Proving the ground-state spin of a tetrahedron as a site energy varies

The four sites have one orbital each, and the six bonds are 1–2–3–4, 1–3, 1–4 and 2–4. The Hamiltonian is H = −t Σ hᵢⱼ + U Σ nᵢ↑nᵢ↓ + V Σ (nᵢ − 1)(nⱼ − 1), where hᵢⱼ = Σσ (c†ᵢσ cⱼσ + h.c.) hops along a bond. Here t = −1, U = 8 and V = 3 on the bonds, so energies are in units of |t|.

Let H(λ) be this Hamiltonian with the energy of sites 1 and 2 lowered by λ. E(S) is the finite model's lowest energy with three electrons and total spin S. Which spin is lowest at each point of 1.5 ≤ λ ≤ 5?

Lower bounds are rounded down (after a tiny safety margin that can shift even round values), intervals where the spin is proved are rounded inwards, and those that contain a crossing outwards. Percentages come from the printed intervals.

Values on a grid prove nothing in between, but each E is a minimum of functions linear in λ, and so is concave. It therefore lies above the chord through any two lower bounds, between their points, and below the straight line ⟨H(λ)⟩ of any one trial state, whose slope is that state's occupation of the shifted sites, with a minus sign. The lower bounds below come from verified Cholesky factorizations (the numbers of multiplets are 20 for S = 1/2 and four for S = 3/2; 0.05 s in all), and the lines from the lowest state at each point, rounded upwards.

λ | E(1/2) ≥ | line above E(1/2) | E(3/2) ≥ | line above E(3/2)
1.5 | −5.1150 | −2.2934 − 1.881λ | −5.3861 | −2.8726 − 1.6755λ
3 | −7.9895 | −2.1647 − 1.9415λ | −8.0001 | −2.5999 − 1.7999λ
3.08 | −8.1449 | −2.1591 − 1.9434λ | −8.1443 | −2.5846 − 1.805λ
5 | −12.3333 | 1.006 − 2.6678λ | −11.7016 | −2.2493 − 1.8904λ

The lines above E(1/2) from λ = 3.08 and 5 meet at λ ≈ 4.36927, at a height of −10.6503. The rival chord, under E(3/2), is at −10.5330 there and clears both ends too, so S = 1/2 on that whole interval. Between λ = 3 and 3.08, the chord under E(1/2) minus the line −2.5999 − 1.7999λ above E(3/2) goes from 0.0101 to −0.001308, which gives S = 3/2 from 3 up to 3.070. The points were chosen one at a time, each near the middle of a long stretch that was still open. Using every interval's chords and the lines from its two ends, they decide this much:

point added | proved | share of the range left open
1.5 and 5 | S = 3/2 on (1.5, 2.2); S = 1/2 on (4.27, 5) | 59%
3 | S = 3/2 on (1.5, 3.02); S = 1/2 on (3.13, 5) | 3.1%
3.08 | S = 3/2 on (1.5, 3.0734); S = 1/2 on (3.0767, 5) | 0.094%

The quartet and the doublet cross somewhere in 3.0734 ≤ λ ≤ 3.0767. At λ = 3.08 their lines' slopes are −1.805 and −1.9434, so raising λ favours the doublet.